Bounds on the spin states of a ligand-bridged chain of three spin-1 ions, with a hole

The cluster has eight orbitals and nine electrons, with model parameters in eV:
- ions A, B and C: orbitals d₁ and d₂ at ε = −6; U = 6, J = 1
- ligands L and M: orbital p at ε = −3; U = 3
Each atom has Σ εᵢnᵢ + U Σ nᵢ↑nᵢ↓, plus Kanamori's (U − 5J/2)nᵢnⱼ − 2J Sᵢ·Sⱼ + J(c†ᵢ↑c†ᵢ↓cⱼ↓cⱼ↑ + h.c.) for each pair of its orbitals. The hopping −t Σσ (c†ᵢσ cⱼσ + h.c.) has t = 1.2 for A(d₁)–L(p), B(d₁)–L(p), B(d₁)–M(p) and C(d₁)–M(p).

E(S) is this finite model's lowest energy with total spin S, measured from −33 eV, the rounded minimum without hopping. Which spin is lowest, and how much of the Hilbert space does a proof need?

Bounds are rounded outwards (lower ones down, upper ones up, after a tiny safety margin that can shift even round values). Unless stated otherwise, differences and percentages come from the printed numbers.

Write n(s) for an atom with n electrons and spin s. The atomic multiplets used below are
- A, B and C: 1(1/2) at −6; 2(1) at −9; 2(0) at −7; 3(1/2) at −5
- L and M: 0(0) at 0; 1(1/2) at −3; 2(0) at −3

Sort the states of spin S into classes by the multiplet on each atom, merging classes that differ by a symmetry of the bond pattern. If a state's parts have lengths xₖ, then ⟨H⟩ ≥ Σ fₖxₖ² − 2Σ τₖₗxₖxₗ, where fₖ is class k's atomic energy and τₖₗ, for l < k, is the norm of the hopping between two classes. So this comparison matrix's lowest eigenvalue bounds E(S) from below. H also conserves the parity of the electron count in each of {A(d₁), L(p), B(d₁), M(p), C(d₁)}, A(d₂), B(d₂) and C(d₂), so each parity sector can have its own matrix, and E(S) is at least the least of their bounds. Numerically a lowest state lies in (even, odd, odd, odd) for S = 3/2 and 7/2. There the matrix has 54 classes for S = 3/2 and three classes for S = 7/2, of which the table lists the main ones.

class | A L B M C | f | τ to earlier rows, S = 3/2 | τ to earlier rows, S = 7/2 | x² at the bound, S = 3/2 | true weight
1 | 2(1) 2(0) 2(1) 1(1/2) 2(1) | 0 | – | – | 0.501 | 0.604
2 | 2(1) 1(1/2) 2(1) 2(0) 2(0) | 2 | – | no such state | 0.013 | 0.0002
3 | 2(1) 2(0) 2(0) 1(1/2) 2(1) | 2 | – | no such state | 0.055 | 0.033
4 | 2(1) 2(0) 2(1) 1(1/2) 2(0) | 2 | – | no such state | 0.013 | 0.007
5 | 2(1) 2(0) 1(1/2) 2(0) 2(1) | 3 | 2.08 to 1, 1.20 to 3 | no such state | 0.106 | 0.124
6 | 2(1) 2(0) 2(1) 2(0) 1(1/2) | 3 | 1.47 to 1, 0.849 to 4 | no such state | 0.055 | 0.053
7 | 2(1) 1(1/2) 3(1/2) 1(1/2) 2(1) | 4 | 1.70 to 1, 1.47 to 3 | 1.70 to 1 | 0.077 | 0.056
8 | 3(1/2) 1(1/2) 2(1) 1(1/2) 2(1) | 4 | 1.20 to 1, 1.20 to 2 | 1.20 to 1 | 0.053 | 0.044
9 | 2(1) 1(1/2) 3(1/2) 2(0) 1(1/2) | 7 | 1.20 to 6, 2.08 to 7 | no such state | 0.012 | 0.006
10 | 2(1) 2(0) 3(1/2) 0(0) 2(1) | 7 | 1.47 to 1, 0.849 to 3 | no such state | 0.018 | 0.020
11 | 3(1/2) 0(0) 2(1) 2(0) 2(1) | 7 | 1.47 to 1, 0.849 to 4 | no such state | 0.021 | 0.018
12 | 3(1/2) 1(1/2) 1(1/2) 2(0) 2(1) | 7 | 1.70 to 5, 1.47 to 8, 1.20 to 11 | no such state | 0.017 | 0.014
13 | 3(1/2) 1(1/2) 2(1) 2(0) 1(1/2) | 7 | 1.20 to 6, 1.47 to 8 | no such state | 0.006 | 0.004
14 | 3(1/2) 0(0) 3(1/2) 1(1/2) 2(1) | 11 | 2.08 to 7, 1.47 to 8, 1.20 to 11 | no such state | 0.009 | 0.004
the rest | … | … | … | … | 0.044 | 0.013

With their entries unrounded, the whole matrices' lowest eigenvalues are at least −3.08044 and −0.88445. Next, keep all states below a cut in f. Alone they give an upper bound. Keeping their coupling to the rest, whose own block is replaced by floors from its comparison matrix, gives a lower bound. For S = 3/2 the cuts keep 10, 34, 148, 634 and 1108 of 1344 states. The last row is a verified diagonalization, and the others took 59 s in all.

method | E(1/2) | E(3/2) | E(5/2) | E(7/2)
classes by charge alone | ≥ −3.77288 | ≥ −3.73919 | ≥ −3.45771 | ≥ −0.88445
classes by multiplet | ≥ −3.43035 | ≥ −3.41991 | ≥ −3.10461 | ≥ −0.88445
classes by multiplet and parity | ≥ −3.08384 | ≥ −3.08044 | ≥ −2.88767 | ≥ −0.88445
cut at 1 eV | [−3.084, 0.001] | [−3.081, 0.001] | [−2.888, 0.001] | [−0.885, 0.001]
cut at 3 eV | [−3.084, 0.001] | [−3.081, 0.001] | [−2.888, 0.001] | [−0.885, 0.001]
cut at 6 eV | [−2.993, −1.867] | [−2.889, −1.881] | [−2.567, −1.891] | [−0.88445, −0.88444]
cut at 10 eV | [−2.553, −2.388] | [−2.527, −2.403] | [−2.47303, −2.40976] | [−0.88445, −0.88444]
cut at 16 eV | [−2.49161, −2.48893] | [−2.49235, −2.49056] | [−2.47298, −2.47297] | [−0.88445, −0.88444]
all states | [−2.491604, −2.491603] | [−2.492349, −2.492348] | [−2.472977, −2.472976] | [−0.884442, −0.884441]

For S = 3/2 the multiplet bound in the sector shown misses the last row's upper end by 0.588092 eV, or 24% of |E(3/2)|, which measures the gain from hopping. Making the true state's couplings between classes all negative accounts for <0.1% of the unrounded slack; that part is interference around loops of classes. The ground state is a quartet, and the doublet is 0.744 to 0.746 meV higher. Given its upper bound, the rows down to the cut at 16 eV already exclude the other spins shown. Comparing the bounds by multiplet and parity with each other would wrongly favour S = 1/2.

With every hopping scaled, the bound by multiplet and parity and a numerical eigenvector give these brackets.

factor | E(1/2) | E(3/2) | E(5/2) | E(7/2) | width/|E(3/2)|
0.25 | [−0.237, −0.193] | [−0.237, −0.196] | [−0.236, −0.197] | [−0.06640, −0.06639] | 21%
0.5 | [−0.898, −0.733] | [−0.898, −0.740] | [−0.882, −0.743] | [−0.25389, −0.25388] | 21%
1.5 | [−5.955, −4.760] | [−5.928, −4.726] | [−5.333, −4.612] | [−1.70406, −1.70405] | 25%
2 | [−9.196, −7.334] | [−9.118, −7.259] | [−7.977, −6.944] | [−2.61303, −2.61302] | 26%